Two-electron density-matrix bounds for methyldiazomethane (CH₃CHNN) with N1–N2 at 1.7 Å, (8e, 8o)

The model geometry is Cs, with these bond lengths in Å: N1–N2 1.14; C1–N2 1.29; C1–C2 1.50; C1–H1 1.08; C2–H2, C2–H4 1.10; C2–H3 1.10. Angles: N1–N2–C1 180°, N2–C1–C2 121°, H1–C1–C2 123°, H3–C2–C1 111°, H2–C2–C1 112°. Dihedrals: H2–C2–C1–N2 120°, N2–C1–C2–H3 0°, H1–C1–C2–H3 180°. From there N1–N2 is set to 1.7 Å, the pieces moving rigidly. H is the Coulomb Hamiltonian of 8 electrons in the 8 natural orbitals of a ¹A′ CASSCF/6-31G solution, with 11 inner orbitals (9 a′, 2 a″) kept full. This finite model is defined by its integrals in double precision, and its lower bounds say nothing about the continuum.

Orbitals (Cs labels; main atomic weights):
1 (a′): σ(C1–N2); N2 2s 42%, C1 2p 33%
2 (a′): σ(N1–N2); N2 2p 40%, N1 2p 26%, N2 2s 25%
3 (a″): π(C1–N2); N2 2p 56%, C1 2p 43%
4 (a′): π(N1–N2); N2 2p 59%, N1 2p 38%
5 (a′): π*(N1–N2); N1 2p 61%, N2 2p 36%
6 (a″): π*(C1–N2); C1 2p 52%, N2 2p 42%
7 (a′): σ*(N1–N2); N1 2p 69%, N2 2s 14%
8 (a′): σ*(C1–N2); C1 2p 32%, N2 2p 28%, C1 2s 22%

The determinant Φ with occupations |22220000⟩ lies at −186.5947 hartree. E is H's lowest singlet eigenvalue, in millihartree (mEh) from there, and −E will be called the correlation energy. How closely does each positivity condition bound E, and what does it forbid?

Energy bounds are rounded outwards (lower ones down, upper ones up). The gaps and percentages that follow come from the printed numbers, and are rounded down where marked ≥.

⟨H⟩ is linear in the one- and two-electron density matrices (the moments), so its minimum under conditions that every state obeys is a lower bound, here certified in interval arithmetic. The minimizing moments are called the optimum. With annihilators a, occupations n = a†a and their total N, ⟨B†B⟩ ≥ 0 for any linear combination B of monomials aa (D), a†a† (Q) or a†a (G). For aaa (T1) or a†aa (T2), the three-electron terms cancel in ⟨B†B + BB†⟩ ≥ 0. The moments are spin-invariant, and obey the sum rules ⟨X(N − 8)⟩ = ⟨XS_z⟩ = 0 for X = 1 or a†a. So the 8 electrons form 10 singlet and 18 triplet pairs, as do the 8 holes. The 616 distinct moments fill blocks of these sizes.
operators | A′ | A″
D, Q, spin 0 | 24 | 12
D, Q, spin 1 | 16 | 12
G, spin 0 | 40 | 24
G, spin 1 | 40 | 24
T1, spin 1/2 | 94 | 74
T1, spin 3/2 | 26 | 30
T2, spin 1/2 | 288 | 224
T2, spin 3/2 | 120 | 104

H couples Φ by V = 195 mEh to a function with occupations |22202000⟩ that lies Δ = 375 above it, so those two alone reach about Δ/2 − √(V² + Δ²/4) = −83. Full CI (924 ¹A′ functions) gives a state Ψ with the leading weights |22220000⟩ 0.801, |22202000⟩ 0.096, |22020200⟩ 0.027, |21211010⟩ 0.023, |20220020⟩ 0.0085, |22111100⟩ 0.0073 and occupations 1.980, 1.937, 1.909, 1.750, 0.250, 0.092, 0.060, 0.021. Ψ proves E ≤ −218.50 and is numerically exact, so a lower bound's gap to that is its own slack. Among cheaper upper bounds, CISD (87 functions) gives −190, CISDT (299 functions) gives −195 and CISDTQ (625 functions) gives −216.99.

In the ladder, Pauli caps each spin orbital at one electron. An eigenvalue is the least value of a condition's mean square over B with coefficients of norm 1, and the last column has those below −10⁻⁵ of the next two conditions, at each optimum.
conditions | E ≥ | gap | gap over −E | seconds | eigenvalues
D | −4573 | 4354.5 | 1993% | 0.09 | Q −2.8, G −11
D+Pauli | −3124 | 2905.5 | 1330% | 0.09 | Q −1.0, G −5.0
DQ | −1318 | 1099.5 | 503% | 0.1 | G −2.7, T1 −0.50
DG | −259.7 | 41.2 | 19% | 0.2 | Q −0.085, T1 −0.080
DQG | −247.3 | 28.8 | 13% | 0.2 | T1 −0.014, T2 −0.023
DQG+T1 | −230.36 | 11.86 | 5.4% | 0.5 | T2 −0.0086
DQG+T2 | −220.71 | 2.21 | 1.0% | 3.4 | –
DQG+T1+T2 | −220.71 | 2.21 | 1.0% | 3.7 | –

D alone lets orbital 1 [σ(C1–N2)] hold 3.76 electrons, and Pauli closes 33% of the D gap.

The D+Pauli optimum violates Q, for example on orbital 1 [σ(C1–N2)]. For B = a†₁↑a†₁↓, B†B = (1−n₁↑)(1−n₁↓) = 1 − n₁↑ − n₁↓ + n₁↑n₁↓ has the mean 0.003 in Ψ, but −0.737 in that optimum. In all, Q closes 62% of the D+Pauli gap. Imposing this inequality alone gives E ≥ −3008, or 6.4% of the gain from Q.

The DQ optimum violates G, for example on orbitals 1 [σ(C1–N2)], 2 [σ(N1–N2)], 7 [σ*(N1–N2)] and 8 [σ*(C1–N2)]. Take B₁ = a†₂↑a₁↓ and B₂ = a†₇↑a₈↓.
rounded mean of | Ψ | DQ
B₁†B₁ = n₁↓(1−n₂↑) = n₁↓ − n₁↓n₂↑ | 0.030 | 0.079
B₂†B₂ = (1−n₇↑)n₈↓ = n₈↓ − n₇↑n₈↓ | 0.010 | −0.161
B₁†B₂ = a†₁↓a₂↑a†₇↑a₈↓ = a†₁↓a†₇↑a₈↓a₂↑ | 0.004 | −0.562
The last column's −0.161 for B₂ is already impossible, and the cross term makes it worse. For B = B₁ + B₂, ⟨B†B⟩ = 0.079 − 0.161 − 2×0.562 = −1.206, against 0.048 in Ψ. In all, G closes 97% of the DQ gap. Imposing this 2×2 block alone gives E ≥ −1305, or 1.2% of the gain from G. All of G on these 4 orbitals gives E ≥ −1221, or 9.1% of that gain.

The DG optimum violates Q, for example on orbitals 1 [σ(C1–N2)], 4 [π(N1–N2)] and 5 [π*(N1–N2)]. Take B₁ = a†₅↑a†₅↓, B₂ = a†₄↑a†₄↓ and B₃ = a†₁↑a†₁↓.
rounded mean of | Ψ | DG
B₁†B₁ = (1−n₅↑)(1−n₅↓) = 1 − n₅↑ − n₅↓ + n₅↑n₅↓ | 0.858 | 0.851
B₂†B₂ = (1−n₄↑)(1−n₄↓) = 1 − n₄↑ − n₄↓ + n₄↑n₄↓ | 0.107 | 0.132
B₃†B₃ = (1−n₁↑)(1−n₁↓) = 1 − n₁↑ − n₁↓ + n₁↑n₁↓ | 0.003 | 0.008
B₁†B₂ = a₅↓a₅↑a†₄↑a†₄↓ = a†₄↑a†₄↓a₅↓a₅↑ | −0.298 | −0.317
B₁†B₃ = a₅↓a₅↑a†₁↑a†₁↓ = a†₁↑a†₁↓a₅↓a₅↑ | −0.010 | −0.078
B₂†B₃ = a₄↓a₄↑a†₁↑a†₁↓ = a†₁↑a†₁↓a₄↓a₄↑ | 0.004 | −0.008
For B = B₁ + 2B₂ + 2B₃, the last column gives ⟨B†B⟩ = 0.851 + 4×0.132 + 4×0.008 − 4×0.317 − 4×0.078 − 8×0.008 = −0.233, against 0.098 in Ψ. In all, Q closes 30% of the DG gap. Imposing this 3×3 block alone gives E ≥ −258.6, or 8.9% of the gain from Q. All of Q on these 3 orbitals gives E ≥ −257.2, or 20% of that gain.

The DQG optimum violates T1, for example on orbitals 3 [π(C1–N2)], 4 [π(N1–N2)], 5 [π*(N1–N2)] and 6 [π*(C1–N2)]. Take B₁ = a₅↑a₃↓a₃↑ and B₂ = a₆↑a₄↓a₃↑ (braces are anticommutators).
rounded mean of | Ψ | DQG
{B₁†, B₁} = n₃↑n₃↓n₅↑ + (1−n₃↑)(1−n₃↓)(1−n₅↑) = 1 − n₃↑ − n₃↓ − n₅↑ + n₃↑n₃↓ + n₃↑n₅↑ + n₃↓n₅↑ | 0.144 | 0.143
{B₂†, B₂} = n₃↑n₄↓n₆↑ + (1−n₃↑)(1−n₄↓)(1−n₆↑) | 0.007 | 0.005
{B₁†, B₂} = [n₃↑ + (1−n₃↑)]a†₃↓a†₅↑a₆↑a₄↓ = a†₃↓a†₅↑a₆↑a₄↓ | 0.024 | 0.039
In the last column the cross term's size exceeds the Cauchy–Schwarz limit √(0.143×0.005) = 0.027. For B = B₁ − 3B₂, ⟨B†B + BB†⟩ = 0.143 + 9×0.005 − 6×0.039 = −0.046, against 0.063 in Ψ. In all, T1 closes 59% of the DQG gap. Imposing this 2×2 block alone gains next to nothing. All of T1 on these 4 orbitals gives E ≥ −246.3, or 5.9% of the gain from T1.

The DQG optimum violates T2, for example on orbitals 3 [π(C1–N2)], 4 [π(N1–N2)], 5 [π*(N1–N2)] and 6 [π*(C1–N2)]. Take B₁ = a†₃↓a₄↓a₄↑ and B₂ = a†₆↑a₅↑a₄↑.
rounded mean of | Ψ | DQG
{B₁†, B₁} = (1−n₃↓)n₄↑n₄↓ + n₃↓(1−n₄↑)(1−n₄↓) = n₃↓ − n₃↓n₄↑ − n₃↓n₄↓ + n₄↑n₄↓ | 0.138 | 0.142
{B₂†, B₂} = n₄↑n₅↑(1−n₆↑) + (1−n₄↑)(1−n₅↑)n₆↑ | 0.008 | 0.004
{B₁†, B₂} = [n₄↑ + (1−n₄↑)]a†₄↓a†₆↑a₅↑a₃↓ = a†₄↓a†₆↑a₅↑a₃↓ | 0.024 | 0.039
In the last column the cross term's size exceeds the Cauchy–Schwarz limit √(0.142×0.004) = 0.024. For B = B₁ − 3B₂, ⟨B†B + BB†⟩ = 0.142 + 9×0.004 − 6×0.039 = −0.056, against 0.066 in Ψ. In all, T2 closes 92% of the DQG gap. Imposing this 2×2 block alone gains next to nothing. All of T2 on these 4 orbitals gives E ≥ −245.9, or 5.3% of the gain from T2.

T2 closes 81% of the DQG+T1 gap. Its eigenvalue −0.0086 at that optimum belongs to B = 0.52 a†₄↓a₅↓a₄↑ + 0.40 n₅↑a₄↑ − 0.31 n₄↑a₅↑ + 0.27 a†₅↓a₅↑a₄↓ − 0.25 n₅↓a₅↑ + …

The optima's moments, here and above, are uncertified. In this selection, n with no arrow counts both spins, and S is an orbital's spin.
rounded mean of | Ψ | DQG+T1+T2 | DQG+T1 | DQG | DQ
n₁ | 1.980 | 1.979 | 1.978 | 1.972 | 1.296
n₂ | 1.937 | 1.932 | 1.922 | 1.921 | 1.025
n₃ | 1.909 | 1.906 | 1.900 | 1.893 | 1.311
n₄ | 1.750 | 1.751 | 1.744 | 1.737 | 1.016
n₅ | 0.250 | 0.249 | 0.256 | 0.262 | 0.984
n₆ | 0.092 | 0.095 | 0.100 | 0.108 | 0.689
n₇ | 0.060 | 0.065 | 0.076 | 0.079 | 0.984
n₈ | 0.021 | 0.022 | 0.024 | 0.028 | 0.695
a†₅↑a†₅↓a₄↓a₄↑ | −0.298 | −0.295 | −0.296 | −0.303 | −0.642
a†₆↑a†₆↓a₃↓a₃↑ | −0.176 | −0.177 | −0.180 | −0.188 | −0.560
a†₇↑a†₇↓a₂↓a₂↑ | −0.102 | −0.107 | −0.115 | −0.127 | 0.097
S₂·S₇ | −0.015 | −0.013 | −0.018 | −0.020 | −0.095
S₅·S₇ | −0.012 | −0.013 | −0.016 | −0.020 | −0.071

So −220.71 ≤ E ≤ −218.50. CISD provably holds at least 190/247.3 ≥ 76.8% of the correlation energy by DQG, and 190/220.71 ≥ 86.0% by DQG+T1+T2.